Closed-form bounds for a C₂₃H₁₇ radical with four hexagons in the Hubbard model

The molecule is C₂₃H₁₇, with the SMILES [CH](c1ccc(-c2ccccc2)cc1)c1ccc2ccccc2c1. Its 23 carbons, numbered in that order, have one π orbital each, and the 26 bonds are 1–2–…–11, 12–13, 14–15–…–23, 1–14, 2–13, 5–12, 6–11, 14–23 and 17–22. The Hamiltonian is H = −t Σ hᵢⱼ + U Σ nᵢ↑nᵢ↓, where hᵢⱼ = Σσ (c†ᵢσ cⱼσ + h.c.) hops along a bond. Here t = 1 and U = 4, so energies are in units of t.

We bracket E₀, the lowest energy of this finite lattice model with 23 π electrons, from the bond graph and its spectrum. Working figures are rounded, while bounds come from interval arithmetic.

Bounds are rounded outwards (lower ones down, upper ones up), and working figures to the nearest. Gaps and percentages come from the printed bounds, and a percentage after “at least” is rounded down.

The graph is bipartite, with the 12 atoms 1, 3, 5, 7, 9, 11, 13, 15, 17, 19, 21 and 23 on one sublattice and 11 on the other, so by Lieb's theorem the ground state has spin 1/2. Its adjacency matrix A has one zero eigenvalue, and the others are ±x, where y = x² solves y¹¹ − 26y¹⁰ + 290y⁹ − … − 407 = 0. So x = 2.3707, 2.2864, 2.0168, 1.7461, 1.4412, 1.3047, 1.0976, 1 (twice), 0.8034 and 0.6374. Dropping the repulsion gives E₀ ≥ −2Σx ≥ −31.409.

At half filling the repulsion equals 2Σ(nᵢ − 1)². Shared equally among each atom's bonds, it leaves 26 dimers, whose lowest states are singlets at w/2 − √(w²/4 + 4), with w the mean of 4/degree over the two ends.

degrees | bonds | w | energy ≥
2 and 2 | 10 | 2 | −1.2361
2 and 3 | 14 | 5/3 | −1.3334
3 and 3 | 2 | 4/3 | −1.4416

These add up to −33.9118, worse than dropping the repulsion. Give each atom all of its repulsion and half of each hop. Its d neighbours act as one orbital with hopping √d/2, so that star's lowest energy is 1 − √(1 + d). With 17 of degree 2 and six of degree 3, E₀ ≥ −17×0.7321 − 6×1.0000 = −18.4457.

Langer and Mattis's bound splits H − 23 by spin, into two copies of Tσ + Σsᵢ(nᵢσ − ½), where Tσ is one spin's hopping and sᵢ = 2nᵢ,−σ − 1 = ±1 is conserved. With s the diagonal matrix of those signs, each is at least −½tr√(A² + 1 − (As + sA)). Changing sign on one sublattice reverses only the last term, so by concavity it can be dropped:
E₀ ≥ 23 − tr√(A² + 1) ≈ 23 − 2(2.5730 + 2.4955 + 2.2511 + 2.0122 + 1.7542 + 1.6438 + 1.4848 + 2×1.4142 + 1.2828 + 1.1859) − 1 = −17.0234, and the certified bound is E₀ ≥ −17.024.

For upper bounds, let the two spins fill the negative levels of −A with opposite staggered potentials ±Δ. At Δ = 1.5, with ω = √(x² + Δ²), each eigenvalue ±x contributes −x²/ω to the hopping energy and Δ/ω to the total staggered moment.

x | eigenvalues | ω | x²/ω | Δ/ω
2.3707 | 2 | 2.805 | 2.004 | 0.535
2.2864 | 2 | 2.735 | 1.911 | 0.548
2.0168 | 2 | 2.513 | 1.619 | 0.597
1.7461 | 2 | 2.302 | 1.324 | 0.652
1.4412 | 2 | 2.080 | 0.999 | 0.721
1.3047 | 2 | 1.988 | 0.856 | 0.755
1.0976 | 2 | 1.859 | 0.648 | 0.807
1.0000 | 4 | 1.803 | 0.555 | 0.832
0.8034 | 2 | 1.702 | 0.379 | 0.881
0.6374 | 2 | 1.630 | 0.249 | 0.920
0.0000 | 1 | 1.500 | 0.000 | 1.000

The hopping energy is −22.198, and the moment per atom is m = 0.7461. Each atom's double occupancy is (1 − mᵢ²)/4, and uneven moments only lower the total, so this spin-density wave's repulsion is at most 23(1 − m²) ≈ 10.197, and E₀ ≤ −12.001. A self-consistent unrestricted determinant reaches −12.032, with |n↑ − n↓| = 0.79 (1), 0.78 (23), 0.77 (3, 13, 15, 16, 18, 21), 0.76 (4, 7, 8, 9, 10, 11, 12, 19, 20), 0.68 (5, 6) and 0.67 (2, 14, 17, 22) on the atoms in brackets.

A product of singlets puts the six-electron ground state on the hexagons {2, 3, 4, 5, 12, 13}, {6, 7, 8, 9, 10, 11} and {14, 15, 16, 17, 22, 23} (at most −3.6687 each) and the two-electron one on 18–19 and 20–21 (2 − √8 = −0.8284 each), and leaves one electron on atom 1. The other six bonds average to zero, so E₀ ≤ −12.662.

With the product of singlets, −17.024 ≤ E₀ ≤ −12.662, a gap of 34% of that state's binding energy from separate atoms. A matrix-product state of bond dimension 200 reaches −14.716, so at least 47% of that gap is on the upper side. Redoing the closed-form constructions at other U gives:

U | E₀ ≥ | ≤ spin-density wave | ≤ product of singlets | gap to the best of these
0.5 | −28.801 | −28.539 | −25.356 | 0.92%
1 | −26.470 | −25.675 | −22.926 | 3.1%
2 | −22.558 | −20.009 | −18.700 | 13%
8 | −10.992 | −6.360 | −7.088 | 55%
16 | −6.170 | −3.231 | −3.673 | 68%